Anisotropic two-mode Rabi model with a Kerr term: third level of a sector

A doublet (σz = ±1, σ₊ = σ₋† = |↑⟩⟨↓|) couples to untruncated oscillators a and b. In units of a's quantum,
H = a†a + 0.75b†b + 1.5σz + 0.02a†²a² + 0.4(abσ₊ + a†b†σ₋) + 0.1(a†b†σ₊ + abσ₋).
Enclose the third-lowest eigenvalue E among the states that H connects to |1,0,↓⟩ (one quantum in a, none in b).

Bounds are rounded outwards (lower ones down, upper ones up). Gaps and percentage errors come from the printed numbers.

abσ₊ annihilates |1,0,↓⟩, and a†b†σ₊ and a†b†σ₋ alternately generate |1,0,↓⟩, |2,1,↑⟩, |3,2,↓⟩, |4,3,↑⟩, |5,4,↓⟩, …. In this chain d(n) = ⟨n|H|n⟩ and β(n) = ⟨n−1|H|n⟩², counting sites from 0.
|2j+1,2j,↓⟩: d(2j) = (2j+1) + 0.75(2j) − 1.5 + 0.02(2j+1)(2j) = 0.08j² + 3.54j − 0.5, β(2j) = 0.16(2j+1)(2j).
|2j+2,2j+1,↑⟩: d(2j+1) = (2j+2) + 0.75(2j+1) + 1.5 + 0.02(2j+2)(2j+1) = 0.08j² + 3.62j + 4.29, β(2j+1) = 0.01(2j+2)(2j+1).
Thus d = −0.5, 4.29, 3.12, 7.99, 6.9, 11.85, 10.84, 15.87, … and β = 0, 0.02, 0.96, 0.12, 3.2, 0.3, 6.72, 0.56, ….

For any weight q > 0, a link can lower the energy by at most qψ(n)² + (β/q)ψ(n−1)², by a completed square. So H ≥ diag R, with R(n) = d(n) − q(n) − β(n+1)/q(n+1) and q(0) = 0. For the tail, q(2j) = 0.32(2j+1) and q(2j+1) = 0.25(2j+2) give, for n ≥ 1,
R(2j) = 0.08j² + 3.54j − 0.5 − 0.32(2j+1) − 0.04(2j+1) = 0.08j² + 2.82j − 0.86,
R(2j+1) = 0.08j² + 3.62j + 4.29 − 0.25(2j+2) − 0.5(2j+2) = 0.08j² + 2.12j + 2.79.
Beyond site 5, R(n) ≥ R(6) = 8.32 ≥ x = 4.829, so there the pivots of H − x, eliminated inwards by p(n) = d(n) − x − β(n+1)/p(n+1), are at least q(n). From q(6) = 2.24, rounding down:
p(5): 7.021 − 6.72/2.24 → 4.021
p(4): 2.071 − 0.3/4.021 → 1.996
p(3): 3.161 − 3.2/1.996 → 1.557
p(2): −1.709 − 0.12/1.557 → −1.787
p(1): −0.539 + 0.96/1.787 → −0.002
p(0): −5.329 + 0.02/0.002 → 4.671
With two negative pivots, Sylvester's law of inertia allows at most two levels below x, so E ≥ 4.829.

Cutting the chain after site 5 can only raise each level (Ritz). At x = 4.832, rounding up:
p(5): 7.018 → 7.018
p(4): 2.068 − 0.3/7.018 → 2.026
p(3): 3.158 − 3.2/2.026 → 1.579
p(2): −1.712 − 0.12/1.579 → −1.787
p(1): −0.542 + 0.96/1.787 → −0.004
p(0): −5.332 + 0.02/0.004 → −0.332
Three are negative, so E < 4.832.

Likewise, with more digits and enough sites to converge, for levels 1 to 4:
level | uncoupled | lower | upper
1 | −0.5 | −0.5045 | −0.5044
2 | 3.12 | 2.5460 | 2.5461
3 | 4.29 | 4.8309 | 4.8310
4 | 6.9 | 5.5604 | 5.5605
Levels 3 and 4 stay at least 0.729 apart.

Levels 2 to 4 have the mean spacing D ≈ 1.51. Each row is a separate certificate, whose pivots keep more digits than the worked ones.
last site kept | lower (pivots) | upper (chain cut there) | gap/D | time
2 | 4.820 | 4.849 | 0.019 | 3 ms
3 | 4.824 | 4.840 | 0.011 | 3 ms
4 | 4.8294 | 4.8314 | 0.0013 | 2 ms
5 | 4.83070 | 4.83099 | 1.9e-4 | 4 ms
7 | 4.83091167 | 4.83091209 | 2.8e-7 | 4 ms
8 | 4.8309120026 | 4.8309120061 | 2.3e-9 | 4 ms

The uncertified eigenvector's largest weights are 75% on |2,1,↑⟩ and 23% on |3,2,↓⟩, with ⟨a†a⟩ ≈ 2.27, ⟨b†b⟩ ≈ 1.27 and ⟨σz⟩ ≈ 0.529. Second-order perturbation theory about site 1 gives 4.29 + 0.02/4.79 + 0.96/1.17 ≈ 5.115, which is too high by 19% of D.